A particle in a wavy disc with the harmonics 2, 3 and 6

A hard wall follows (ρ cos t, ρ sin t), with ρ = 1 − 0.1 cos 2t + 0.15 cos 3t + 0.02 cos 6t. Bound the lowest eigenvalue λ of the continuum −∇² inside.

Bounds, including those on the sums u and v, are rounded outwards (lower ones down, upper ones up). Percentages come from the printed bounds.

The area is 1.01645π, so Faber–Krahn gives λ ≥ 5.689. In polar coordinates, these two sums solve −∇²ψ = k²ψ exactly, for k = 2.45 and 2.53:

u = J₀(2.45r) + 0.06 J₁(2.45r) cos θ − 0.3 J₂(2.45r) cos 2θ + 0.92 J₃(2.45r) cos 3θ − 0.13 J₄(2.45r) cos 4θ + 1.8 J₅(2.45r) cos 5θ − 2 J₆(2.45r) cos 6θ
v = J₀(2.53r) + 0.08 J₁(2.53r) cos θ − 0.29 J₂(2.53r) cos 2θ + 0.83 J₃(2.53r) cos 3θ + 0.01 J₄(2.53r) cos 4θ + 1.5 J₅(2.53r) cos 5θ − 1.7 J₆(2.53r) cos 6θ

Along the part of the wall that symmetry doesn't repeat, with each term rounded to four decimals and left out if that gives zero:

t | r | u on the wall | v on the wall
0° | 1.070 | −0.1069 + 0.0279 − 0.1384 + 0.2202 − 0.0112 + 0.0433 − 0.0110 = 0.0239 | −0.1456 + 0.0352 − 0.1364 + 0.2120 + 0.0010 + 0.0416 − 0.0111 = −0.0033
15° | 1.019 | −0.0472 + 0.0288 − 0.1158 + 0.1406 − 0.0048 + 0.0090 = 0.0106 | −0.0870 + 0.0368 − 0.1146 + 0.1358 + 0.0004 + 0.0087 = −0.0199
30° | 0.930 | 0.0672 + 0.0282 − 0.0615 + 0.0035 − 0.0200 + 0.0050 = 0.0224 | 0.0272 + 0.0367 − 0.0614 − 0.0003 − 0.0193 + 0.0051 = −0.0120
45° | 0.894 | 0.1159 + 0.0236 − 0.1045 + 0.0061 − 0.0136 = 0.0275 | 0.0764 + 0.0309 − 0.1016 − 0.0005 − 0.0132 = −0.0080
60° | 0.920 | 0.0806 + 0.0164 + 0.0608 − 0.1580 + 0.0034 + 0.0110 − 0.0047 = 0.0095 | 0.0407 + 0.0214 + 0.0607 − 0.1535 − 0.0003 + 0.0106 − 0.0048 = −0.0252
75° | 0.981 | 0.0013 + 0.0081 + 0.1121 − 0.1292 − 0.0042 + 0.0284 = 0.0165 | −0.0388 + 0.0104 + 0.1113 − 0.1250 + 0.0004 + 0.0273 = −0.0144
90° | 1.080 | −0.1182 + 0.1392 − 0.0116 + 0.0116 = 0.0210 | −0.1566 + 0.1370 + 0.0010 + 0.0117 = −0.0069
105° | 1.193 | −0.2325 − 0.0057 + 0.1258 + 0.1920 − 0.0079 − 0.0669 = 0.0048 | −0.2659 − 0.0069 + 0.1221 + 0.1832 + 0.0007 − 0.0639 = −0.0307
120° | 1.220 | −0.2563 − 0.0103 + 0.0729 + 0.2825 + 0.0085 − 0.0381 − 0.0223 = 0.0369 | −0.2880 − 0.0122 + 0.0705 + 0.2690 − 0.0007 − 0.0363 − 0.0225 = −0.0202
135° | 1.106 | −0.1468 − 0.0186 + 0.1665 + 0.0125 + 0.0354 = 0.0490 | −0.1844 − 0.0232 + 0.1599 − 0.0011 + 0.0339 = −0.0149
150° | 0.930 | 0.0672 − 0.0282 − 0.0615 + 0.0035 + 0.0200 + 0.0050 = 0.0060 | 0.0272 − 0.0367 − 0.0614 − 0.0003 + 0.0193 + 0.0051 = −0.0468
165° | 0.807 | 0.2366 − 0.0335 − 0.0904 − 0.0816 − 0.0021 − 0.0031 = 0.0259 | 0.1994 − 0.0443 − 0.0910 − 0.0797 + 0.0002 − 0.0030 = −0.0184
180° | 0.770 | 0.2897 − 0.0349 − 0.0980 − 0.1025 − 0.0036 − 0.0096 − 0.0017 = 0.0394 | 0.2539 − 0.0464 − 0.0989 − 0.1002 + 0.0003 − 0.0093 − 0.0018 = −0.0024

A fine grid with a bound on the second derivative proves u ≥ 0.0042 and v ≤ −0.0023 on the whole wall. As v(0) = 1, a nodal domain of v lies inside, so λ ≤ 2.53² = 6.4009. If u were negative somewhere inside, that nodal domain would have the level 2.45², and so by Faber–Krahn an area of at least 0.9634π. For r ≤ 0.25, |Jₘ(x)| ≤ (x/2)ᵐ/m! gives u ≥ J₀(0.6125) − 0.037 > 0. The remaining area 0.95395π is too small. So u is positive, and by Barta λ ≥ 2.45² = 6.0025. Linear programs for the coefficients, which must leave a margin for the gaps in the grid, give:

highest order | lower | upper | gap/upper | time
0 | 3.84 | 9.76 | 61% | 0.2 s
1 | 4.13 | 8.13 | 49% | 0.4 s
2 | 4.27 | 7.76 | 45% | 0.4 s
4 | 5.85 | 6.61 | 11% | 0.5 s
7 | 6.10 | 6.33 | 3.6% | 0.8 s
11 | 6.188 | 6.240 | 0.83% | 1.1 s
17 | 6.208 | 6.220 | 0.19% | 1.8 s

The best lower bound, 6.208, beats Faber–Krahn by 9.1%.